Lower bounds from smaller clusters, for a biexciton with hole masses 2 and 1 and electron masses 2 and 1

Four point charges move in continuous three-dimensional space, with H = Σ pᵢ²/2mᵢ + Σᵢ<ⱼ qᵢqⱼ/rᵢⱼ and ħ = 1. Particles 1 to 4 have charges +1, −1, +1, −1 and masses 2, 2, 1, 1. E is the bottom of the spectrum, at zero total momentum. Labels such as 12 name groups of particles. Bound E by splitting H.

Bounds are rounded outwards (lower ones down, upper ones up). Gaps, and percentages of them, come from the printed numbers.

If H is split into pieces, E is at least the sum of their ground energies. An attraction −g/r with kinetic energy νk²/2, where the momentum k is conjugate to the separation, has the ground energy −g²/(2ν). An isolated pair has ν = 1/mᵢ + 1/mⱼ:
attracting pairs | g | ν | energy alone
12 | 1 | 1 | −0.5
14, 23 | 1 | 1.5 | −1/3
34 | 1 | 2 | −0.25

Drop the repulsions (13, 24) and divide each particle's kinetic energy equally among its attractions. Rounded down, the pairs get ν₁₂ = 0.5; ν₁₄ = ν₂₃ = 0.75; ν₃₄ = 1, so E ≥ −½[1/0.5 + 2 × 1/0.75 + 1/1] ≥ −2.8334. Better, particle 1 gives 0.75 to 12 and 0.25 to 14; 2 gives 0.75 to 12 and 0.25 to 23; 3 gives 0.62 to 23 and 0.38 to 34; 4 gives 0.62 to 14 and 0.38 to 34. Then ν₁₂ = 0.75; ν₁₄ = ν₂₃ = 0.745; ν₃₄ = 0.76, and E ≥ −½[1/0.75 + 2 × 1/0.745 + 1/0.76] ≥ −2.6669.

At zero total momentum p₁ can be eliminated, and any combination Σcₙpₙ with cⱼ − cᵢ = 1 (and c₁ = 0) is conjugate to the separation of i and j. A semidefinite program picks
k₁₂ = p₂ + 0.61p₃ + 0.39p₄, ν₁₂ = 0.852
k₁₄ = 0.25p₂ + 0.42p₃ + p₄, ν₁₄ = 1.08
k₂₃ = −0.25p₂ + 0.75p₃ + 0.18p₄, ν₂₃ = 1.08
k₃₄ = −0.1p₂ − 0.55p₃ + 0.45p₄, ν₃₄ = 1.227
To three decimals, Σνk² is 0.999p₂² + 1.486p₃² + 1.493p₄² + 0.996p₂·p₃ + 0.997p₂·p₄ + 0.997p₃·p₄, and twice the kinetic energy is p₂² + 1.5p₃² + 1.5p₄² + p₂·p₃ + p₂·p₄ + p₃·p₄. Unrounded, the latter minus the former is positive semidefinite. So E ≥ −½[1/0.852 + 2 × 1/1.08 + 1/1.227] ≥ −1.9203.

A triple can also keep part of a repulsion. Each takes a positive part of the kinetic form, which fixes its three ν (rounded here, with their shares of the isolated values; the rest of each is spent in triples that lack that pair). Its energy is at least inf (hφ)/φ for its Hamiltonian h and any φ > 0 (Barta). Here log φ is a polynomial of 255 terms in compactified distances, and Bernstein expansions verify the infimum. With optimized shares:
124 (and likewise 123): potential −0.5/r₁₂ − 0.65/r₁₄ + 0.64/r₂₄, with ν₁₂ = 0.4959 (50%), ν₁₄ = 0.8036 (54%), ν₂₄ = 0.1768 (12%). Its pair 14 alone would have −0.2629, and the triple is above −0.26529.
234 (and likewise 134): potential −0.35/r₂₃ − 0.5/r₃₄ + 0.36/r₂₄, with ν₂₃ = 0.6268 (42%), ν₃₄ = 0.9366 (47%), ν₂₄ = 0.0712 (4.7%). Its pair 34 alone would have −0.1335, and the triple is above −0.14834.
So E ≥ −2 × 0.26529 − 2 × 0.14834 ≥ −0.8273.

Alternatively, keep all six forces. At each distance R of its nuclei, a hydrogen molecule's electrons lie above the clamped curve W(R), which includes 1/R and is bounded below separately. Let −ε(s) be the resulting lower bound on the nuclear motion sk²/2 + W, so that ε(0) = 1.1746. Let 2 and 4 play the molecule's electrons, with an inverse mass of at least a = 0.5, and keep only the relative motion of 1 and 3, whose inverse masses, rounded down, add up to ν = 1.5. Scaling gives s = ν/a ≥ 3, and E ≥ −ε/a = −1.0118/0.5 ≥ −2.0236. Better, give a share θ of the whole potential to this molecule, with a = 0.5, and the rest to a second, of opposite charges, in which 1 and 3 play the electrons, with inverse mass b = 0.5. What is left lets the nuclei vibrate with s = (1.5 − 2b)/a ≥ 1 and (1.5 − 2a)/b ≥ 1. So E ≥ −1.0118θ²/a − 1.0118(1 − θ)²/b, whose maximum, near θ = 0.500, is at least −1.0118. The value ε = 1.0118 isn't set by the well, but is all that is proved about W beyond R = 170.

From above, 200 correlated Gaussians give E ≤ −0.7508, in ball arithmetic. Relative to that energy:
pieces | E ≥ | gap | seconds
pairs, equal shares | −2.8334 | 277% | –
pairs, tuned shares | −2.6669 | 255% | –
pairs, mixed momenta | −1.9203 | 156% | 0.03
triples | −0.8273 | 10% | 39
one hydrogen molecule | −2.0236 | 170% | –
two hydrogen molecules | −1.0118 | 35% | –
Thus −0.8273 ≤ E ≤ −0.7508, from the row for triples. Triples close 93% of the gap that pairs leave.

The rest is uncertified. The triples' own trial energies add up to −0.8212, so up to about 8.0% of their gap comes from bounding them, and the rest from the splitting. With the repulsions dropped, the best triples would give about −1.86. In the Gaussian state the repulsion is 0.326 (13, 24), or 28% of the pairs' gap of 1.1695. Each triple's mean in that state exceeds its bound. The last column is the loss, relative to |E|, of the best splitting without that triple and its copies.
triple | mean | excess, over all copies | loss without it
124 (×2) | −0.24580 | 0.03898 | 57%
234 (×2) | −0.12961 | 0.03746 | 32%

The relaxations' optimal ⟨1/r⟩, beside the Gaussian state's:
pairs | coupling | pairs' optimum | triples' optimum | Gaussians
12 | −1 | 1.17 | 0.79 | 0.961
13, 24 | +1 | dropped | 0.28 | 0.163
14, 23 | −1 | 0.926 | 0.48 | 0.189
34 | −1 | 0.815 | 0.45 | 0.488